A random-field ferromagnet on the square lattice, repeating every 16 sites

The infinite square lattice consists of the integer points (x, y), with metric R² = x² + y². Spins σ = ±1 have H = −Σ J σσ′ − Σ η σ, with bonds on the pairs at R² = 1. The couplings have periods (4,0) and (0,4). Counting x from 0 along each row, the rows y = 0 to 3 of a cell are abcd, efgh, ijkl, mnop. Two letters name a bond, which may cross into the next cell. Unless listed, J = 1 and η = 0.

Sample 1: η = −1 on m; η = 1 on h; η = −2 on n; η = 2 on b; η = −3 on a; η = 3 on c; η = −4 on o; η = 4 on f, k.
Sample 2: η = −1 on d, i, n, p; η = −2 on f; η = 3 on j; η = −4 on e; η = 4 on g, k, m.
Sample 3: η = −1 on j, m; η = −2 on i; η = 2 on p; η = 3 on d; η = 4 on c, g, h.
Sample 4: η = −1 on e, i, n; η = 1 on h, o; η = 2 on b; η = −3 on c, d, p; η = 3 on l, m; η = −4 on f, g; η = 4 on j.

Bound each sample's ground-state energy per cell, E₀, over all configurations of the infinite lattice.

Per cell, E = −S + 2W, where S is the sum of the strengths |J| and |η|, and W is that sum over the broken (positive) terms. A path of bonds between opposite fields, written [a…b], must break a bond or an end's field. If such paths are weighted so that those through each term add to at most its strength, their total weight is at most W. Those tried here repeat no letter and have at most 6 terms.

Sample 1 has S = 56. Its shortest candidates have 3 terms ([ab], [bn], [co], [ko]), and the best weights give W ≥ 4. Breaking ab, bn, co, ko in every cell would pay for these, but gives [aef] no break. Allowing up to 4, 5, 6 terms (20, 68, 212 candidates) gives 7, 9, 10.
The certificate puts weight 1 on [ab], [bn], [co], [ko], [aef], [adc], [hdpm], [klpo], [kjno], [fjimn]. So E₀ ≥ −56 + 2·10 = −36.
Setting σ = +1 on the whole cell breaks a, m, n, o (a single letter is a field), so W = 10 and E₀ = −36. The shortest paths proved 40% of W. A ground state can break terms with spare strength only at zero density, and here these are am, bc, bf, cg, eh, ei, fg, gh, gk, hl, il, c, f, k.

Sample 2 has S = 57. Its shortest candidates have 3 terms ([fg], [fj], [ij], [im], [jn], [mn], [mp]), and the best weights give W ≥ 5. Breaking fg, fj, mp, i, n in every cell would pay for these, but gives [dhg] no break. Allowing up to 4, 5 terms (25, 88 candidates) gives 9, 10.
The certificate puts weight 1 on [fg], [im], [jn], [mp], [dcg], [eij], [eam], [efj], [ehg], [fbnm]. So E₀ ≥ −57 + 2·10 = −37.
Setting σ = +1 on the whole cell breaks d, e, f, i, n, p, so W = 10 and E₀ = −37. The shortest paths proved 50% of W. Strength is spare on ab, ad, bc, co, dh, dp, gk, hl, il, jk, kl, ko, lp, no, op, g, k.

Sample 3 has S = 53. Its shortest candidate has 3 terms ([mp]), and the best weights give W ≥ 1. Breaking mp in every cell would pay for it, but gives [dam] no break. Allowing up to 4 terms (9 candidates) gives 4.
The certificate puts weight 1 on [mp], [gkj], [hli], [hei]. So E₀ ≥ −53 + 2·4 = −45.
Setting σ = +1 on the whole cell breaks i, j, m, so W = 4 and E₀ = −45. The shortest paths proved 25% of W.

Sample 4 has S = 66. Its shortest candidates have 3 terms ([bc], [bf], [bn], [co], [dh], [eh], [fj], [gh], [ij], [il], [im], [jn], [lp], [mn], [mp], [no], [op]), and the best weights give W ≥ 9. Breaking bc, bf, fj, lp, mp, h, i, n, o in every cell would pay for these, but gives [bae] no break. Allowing up to 4, 5 terms (49, 166 candidates) gives 13, 14.
The certificate puts weight 1 on [bf], [bc], [fj], [gh], [im], [jn], [lp], [mp], [op], [dhl], [dam], [eij], [gkl], [cokj]. So E₀ ≥ −66 + 2·14 = −38.
Setting σ = +1 only on j breaks fj, ij, jk, jn, b, h, l, m, o, so W = 14 and E₀ = −38. The shortest paths proved 64% of W. Strength is spare on ab, ae, bn, cd, cg, dp, ef, eh, fg, il, mn, no, c, d, f, g.

All this took 0.1 s, with the cell's paths already listed.